Three lower bounds compared for a linear rotor in an axial field

(a) A linear rotor has H = L² + V with V = (1/2) cos²θ + 4 cos⁴θ, in units of its rotational constant. E₀ is its lowest energy with L_z = 2. Bound E₀ by a solvable potential, by a factorization and by Temple's inequality.
(b) As in (a), with V = (1/2) cos²θ + 9 cos⁴θ.

Bounds are rounded outwards (lower ones down, upper ones up), and energy variances are rounded up. Gaps, percentages and ratios of misses come from the rounded numbers as printed.

(a) Writing ψ = f(θ) sin²θ e^(2iϕ) turns H into −∇² + V on f, where ∇²f = f″ + 5f′ cot θ, with weight sin⁵θ, and V gains the constant 6. With c = cos θ ∈ [−1, 1] and the constant 6 included, V = 4c⁴ + c²/2 + 6.

Without V, level n is n(n + 5). Since
  V − 6 = 4c⁴ + c²/2 ≥ 0
min–max gives E₀ ≥ 6.

For real W(θ), integrating ‖f′ + Wf‖² by parts gives H = A†A + U, with A = d/dθ + W and U = V + div W − W², where div W = W′ + 5W cot θ. As A†A ≥ 0, E₀ ≥ inf U, and a number lies under U if the difference can be written with no negative term. With W = ac sin θ, U = (a² + 4)c⁴ + (−a² + 7a + 1/2)c² + 6 − a, and inf U is largest near a = −0.221. For W = −(c/4) sin θ,
  div W = 1/4 − 7c²/4 and W² = c²/16 − c⁴/16
  U = 65c⁴/16 − 21c²/16 + 25/4
  U − 393/64 = 65c⁴/16 − 21c²/16 + 7/64 = (63/16)(c² − 1/6)² + c⁴/8 ≥ 0
so E₀ ≥ 393/64 > 6.1406.

Let E₁ be the next level in this sector. Without V, level n is n(n + 5). Since
  V − 6 = 4c⁴ + c²/2 ≥ 0
min–max gives E₁ ≥ 6 + 6 = 12. If E₁ ≥ ρ, then (H − E₀)(H − ρ) ≥ 0, so a state of mean energy η < ρ and variance σ² gives Temple's bounds η − σ²/(ρ − η) ≤ E₀ ≤ η.

For f = 1 − c²/5, (H − 6)f = −4c⁶/5 + 39c⁴/10 − 23c²/10 + 2/5. Averaging over the normalized measure, ⟨cⁿ⁺²⟩/⟨cⁿ⟩ = (n + 1)/(n + 7) and odd moments vanish, so ⟨c²⟩ = 1/7, ⟨c⁴⟩ = 1/21, ⟨c⁶⟩ = 5/231, ⟨c⁸⟩ = 5/429, ⟨c¹⁰⟩ = 1/143 and ⟨c¹²⟩ = 1/221. Then
  ‖f‖² = ⟨c⁴/25 − 2c²/5 + 1⟩ = 1/525 − 2/35 + 1 = 496/525
  (f, (H − 6)f) = ⟨4c⁸/25 − 79c⁶/50 + 109c⁴/25 − 119c²/50 + 2/5⟩ = 4/2145 − 79/2310 + 109/525 − 17/50 + 2/5 = 5888/25025
  ‖(H − 6)f‖² = ⟨16c¹²/25 − 156c¹⁰/25 + 1889c⁸/100 − 929c⁶/50 + 841c⁴/100 − 46c²/25 + 4/25⟩ = 16/5525 − 12/275 + 1889/8580 − 929/2310 + 841/2100 − 46/175 + 4/25 = 13652/182325
so η = 6 + (5888/25025)/(496/525) = 27702/4433 and σ² = (13652/182325)/(496/525) − (1104/4433)² < 0.0173. Thus E₀ ≥ 27702/4433 − 0.0173/(12 − 27702/4433) > 6.2460.

So 6.2460 ≤ E₀ ≤ 6.2491, a gap of 0.050% of the height above the bottom of the well. Numerically (uncertified) E₀ ≈ 6.24839. On the same scale the lower bounds 6.0000, 6.1406 and 6.2460 miss it by 4.0%, 1.7% and 0.038%, and the upper by 0.011%. Here Temple's inequality comes 0.10779/0.00239 ≈ 45 times closer than the factorization.

(b) With c = cos θ ∈ [−1, 1] and the constant 6 included, V = 9c⁴ + c²/2 + 6.

Without V, level n is n(n + 5). Since
  V − 6 = 9c⁴ + c²/2 ≥ 0
min–max gives E₀ ≥ 6.

With W = ac sin θ, U = (a² + 9)c⁴ + (−a² + 7a + 1/2)c² + 6 − a, and inf U is largest near a = −0.390. For W = −(c/2) sin θ,
  div W = 1/2 − 7c²/2 and W² = c²/4 − c⁴/4
  U = 37c⁴/4 − 13c²/4 + 13/2
  U − 31/5 = 37c⁴/4 − 13c²/4 + 3/10 = (37/4)(c² − 13/74)² + 43/2960 ≥ 0
so E₀ ≥ 31/5 = 6.2.

Without V, level n is n(n + 5). Since
  V − 6 = 9c⁴ + c²/2 ≥ 0
min–max gives E₁ ≥ 6 + 6 = 12.

For f = 1 − c²/3, (H − 6)f = −3c⁶ + 53c⁴/6 − 25c²/6 + 2/3. Averaging over the normalized measure, ⟨cⁿ⁺²⟩/⟨cⁿ⟩ = (n + 1)/(n + 7) and odd moments vanish, so ⟨c²⟩ = 1/7, ⟨c⁴⟩ = 1/21, ⟨c⁶⟩ = 5/231, ⟨c⁸⟩ = 5/429, ⟨c¹⁰⟩ = 1/143 and ⟨c¹²⟩ = 1/221. Then
  ‖f‖² = ⟨c⁴/9 − 2c²/3 + 1⟩ = 1/189 − 2/21 + 1 = 172/189
  (f, (H − 6)f) = ⟨c⁸ − 107c⁶/18 + 92c⁴/9 − 79c²/18 + 2/3⟩ = 5/429 − 535/4158 + 92/189 − 79/126 + 2/3 = 1006/2457
  ‖(H − 6)f‖² = ⟨9c¹² − 53c¹⁰ + 3709c⁸/36 − 1397c⁶/18 + 1049c⁴/36 − 50c²/9 + 4/9⟩ = 9/221 − 53/143 + 18545/15444 − 635/378 + 1049/756 − 50/63 + 4/9 = 105377/459459
so η = 6 + (1006/2457)/(172/189) = 7211/1118 and σ² = (105377/459459)/(172/189) − (503/1118)² < 0.0496. Thus E₀ ≥ 7211/1118 − 0.0496/(12 − 7211/1118) > 6.4409.

So 6.4409 ≤ E₀ ≤ 6.4500, a gap of 0.14% of the height above the bottom of the well. Numerically (uncertified) E₀ ≈ 6.44856. On the same scale the lower bounds 6.0000, 6.2000 and 6.4409 miss it by 7.0%, 3.9% and 0.12%, and the upper by 0.022%. Here Temple's inequality comes 0.24856/0.00766 ≈ 32 times closer than the factorization.